Weighted cluster bounds for the depleted Kondo model on the strained honeycomb lattice at n = 4/3

Spin-½ electrons move on an infinite two-dimensional lattice with sites A and B in each cell. Each site i of kind A also has a localized spin ½, labelled i′. Each cell's bonds, with the far end's cell offset in brackets, are of two types:
  α (zigzag chains): B–A(1,0), B–A(0,1), with t = 1
  β (between chains): A–B, with t = 2
Each site has three bonds.

  H = −Σ_bonds t T_ij + Σ_sites J_K S_i·S_i′,

with T_ij = Σ_σ (c†_iσ c_jσ + h.c.), n_i = n_i↑ + n_i↓ and S_i the spin at i. Here J_K = 6 on A; J_K = 0 on B. There are n = 4/3 electrons per site, or 8/3 per cell, and e is the ground-state energy per site. How well do clusters of 2 to 6 sites, and stars, bound e from below?

Bounds are rounded outwards (lower ones down, upper ones up), and levels are rounded down unless marked “about”. Unless stated otherwise, gaps and percentages come from the printed numbers.

Single bonds. Sharing each site's terms equally among its bonds writes H − μ Σ n_i, with μ = 1, as a sum of two-site operators h.
  α, 2 per cell (1 = B, 2 = A): h = −T_12 + 2 S_2·S_2′ − (1/3)(n_1 + n_2). With N = 0 to 4 electrons the lowest levels are 0, −7/3, −2.9740, −3 and −4/3.
  β, 1 per cell (1 = A, 2 = B): h = −2 T_12 + 2 S_1·S_1′ − (1/3)(n_1 + n_2). The levels are 0, −13/12 − 0.25√73 ≥ −3.2194, −4.7886, −1.75 − 0.25√73 ≥ −3.8861 and −4/3.
A cell has ⟨Σ n_i⟩ = 8/3, so e ≥ [2 × (−3) − 4.7886 + 1 × 8/3]/2 ≥ −4.0610.

Stars. Give each site its own terms, with μ = 1.5, and half of each of its bonds. Its neighbours then enter through a single orbital 2, with hopping ½√(Σt²).
  A: Σt² = 2 × 1² + 2², so h = −√1.5 T_12 + 6 S_1·S_1′ − 1.5 n_1, with lowest levels 0, −3 − 0.5√42 ≥ −6.2404, −6.4012, −4.5 − 0.5√15 ≥ −6.4365 and −3 for N = 0 to 4.
  B: Σt² = 2 × 1² + 2², so h = −√1.5 T_12 − 1.5 n_1, with lowest levels 0, −0.75 − 0.25√33 ≥ −2.1862, −1.5 − 0.5√33 ≥ −4.3723, −2.25 − 0.25√33 ≥ −3.6862 and −3 for N = 0 to 4.
So e ≥ [−6.4365 − 4.3723 + 1.5 × 8/3]/2 = −3.4044.

Upper bounds come from trial states. Uncorrelated sites, filled at random so as to minimize just the on-site terms, have energy −2.25. A Fermi sea among frozen local spins (hardly any net spin) gives e ≤ −2.0555. Separate strips holding 5/6 of the bonds, in matrix-product states of bond dimension 120, give e ≤ −2.8551. A gap is the distance from a lower bound to −2.8551, relative to the energy −2.25 + 2.8551 = 0.6051 gained over the uncorrelated sites.

Anderson's clusters. Averaging a ground state over the lattice's symmetries keeps its energy and gives equivalent terms equal means. So if a cluster operator h has the same total coefficient, for each type of term, as one cell of H − μ Σ n_i, then 2e − (8/3)μ = ⟨h⟩, which is at least the lowest level λ of h over all sectors of particle number and Sᶻ. Each bound has its own best μ, and a cluster's means refer to a mixture of the lowest states of h with the right density. The table gives the lower bound on e when each total is shared equally, and when the shares are optimized. Sites are named by position, so B10 is site B of cell (1,0).
row | sites | shape | bonds | largest sector | equal weights | optimized | gap | seconds
(a) | A00 B00 A01 | path | 1α 1β | 28 | −3.5149 | −3.5149 | 109% | <0.1
(b) | A00 B00 A01 B01 | path | 1α 2β | 104 | −3.4733 | −3.1869 | 55% | 0.1
(c) | A00 B00 A01 A10 | star | 2α 1β | 173 | −3.4564 | −3.4044 | 91% | 0.1
(d) | A01 B01 A10 B10 A11 | path | 2α 2β | 650 | −3.3505 | −3.3078 | 75% | 0.4
(e) | A00 B00 A01 B01 A10 | tree | 2α 2β | 650 | −3.3384 | −3.1500 | 49% | 0.5
(f) | B00 A01 B01 A10 B10 A11 | 6-ring | 4α 2β | 2136 | −3.2003 | −3.1352 | 46% | 1
(g) | A01 B01 A02 B10 A11 B11 | tree | 3α 2β | 2136 | −3.3375 | −2.9971 | 23% | 4
Optimized, (b) with 4 sites beats every equal-weight row. At equal size, optimized (g) beats (f) despite having fewer bonds.

Number the sites as listed, from 1. Row (b) has bonds α 23, β 12 34. Its optimized weights, at μ = 1.15, round to
  h = −2 T_23 − 0.37 T_12 − 1.63 T_34 + 0.25 S_1·S_1′ + 5.75 S_3·S_3′ − 0.14 n_1 − 1.01 n_3 − 0.83 n_2 − 0.32 n_4.
With 0, 1, 2, … electrons the lowest levels are about 0.00, −6.47, −7.95, −8.81, −9.25, −9.440, −9.441, −9.19, −4.60. The proved minimum gives e ≥ [−9.4409 + 1.15 × 8/3]/2 ≥ −3.1872. A separate certificate, not shown, has less rounded coefficients, and its own minimum over all particle numbers gives −3.1869.

Row (e) has bonds α 23 25, β 12 34. Its optimized weights, at μ = 1.07, round to
  h = −1.72 T_23 − 0.28 T_25 − 0.39 T_12 − 1.61 T_34 + 0.3 S_1·S_1′ + 5.52 S_3·S_3′ + 0.18 S_5·S_5′ − 0.12 n_1 − 0.88 n_3 − 0.07 n_5 − 0.83 n_2 − 0.24 n_4.
The levels are about 0.00, −6.04, −7.43, −8.41, −8.80, −9.04, −9.153, −9.154, −9.00, −8.67, −4.28. The proved minimum gives e ≥ [−9.1542 + 1.07 × 8/3]/2 ≥ −3.1505. A separate certificate with less rounded coefficients gives −3.1500.

Row (f) has bonds α 12 14 36 56, β 23 45. In its certificate, at μ = 1.06, h is the sum over rows of the coefficient times the average of the operators.
operators | equal share | mean at equal shares (uncertified) | optimized coefficient, rounded
T_ij on α bonds, total −2:
  T_12, T_14 | 1/2 | 0.61 | −1.62
  T_36, T_56 | 1/2 | 0.53 | −0.38
S_i·S_i′ on A, total 6:
  S_2·S_2′, S_4·S_4′ | 2/3 | −0.46 | 5.64
  S_6·S_6′ | 1/3 | −0.64 | 0.36
n_i on A, total −1.06:
  n_2, n_4 | 2/3 | 1.10 | −0.88
  n_6 | 1/3 | 1.07 | −0.18
n_i on B, total −1.06:
  n_1 | 1/3 | 1.71 | −0.38
  n_3, n_5 | 2/3 | 1.51 | −0.68
The terms that leave no choice add −2(T_23 + T_45)/2.
The levels are about 0.00, −3.26, −6.30, −7.14, −7.76, −8.31, −8.72, −8.96, −9.097, −9.090, −8.84, −6.65, −4.24. The proved minimum gives e ≥ [−9.0970 + 1.06 × 8/3]/2 ≥ −3.1352. Equal weights let ⟨n_1⟩ exceed ⟨n_3⟩ by 0.20, and the optimum brings both to about 1.58.

Reweighting (f) gains 0.0651, or 19% of its gap at equal weights. By the unrounded bounds of separate runs, reweighting only S_i·S_i′ gives 46% of that gain, only n_i gives 10% and only T_ij gives 2%. Reweighting all but S_i·S_i′ gives 25%, all but n_i gives 91% and all but T_ij gives 70%.

The gap 0.2801 of (f) splits among the terms of H by the difference of their uncertified means:
term | coefficient per site | mean in the bound | in the best trial state | part of the gap
T_ij on α bonds | −1 | 0.7185 | 0.3202 | 0.398
T_ij on β bonds | −1 | 0.8837 | 0.8156 | 0.068
S_i·S_i′ on A | 3 | −0.5110 | −0.5731 | −0.186

Result: −2.9971 ≤ e ≤ −2.8551, a gap of 23%. The lower bound comes from row (g), by a separate certificate that is not shown.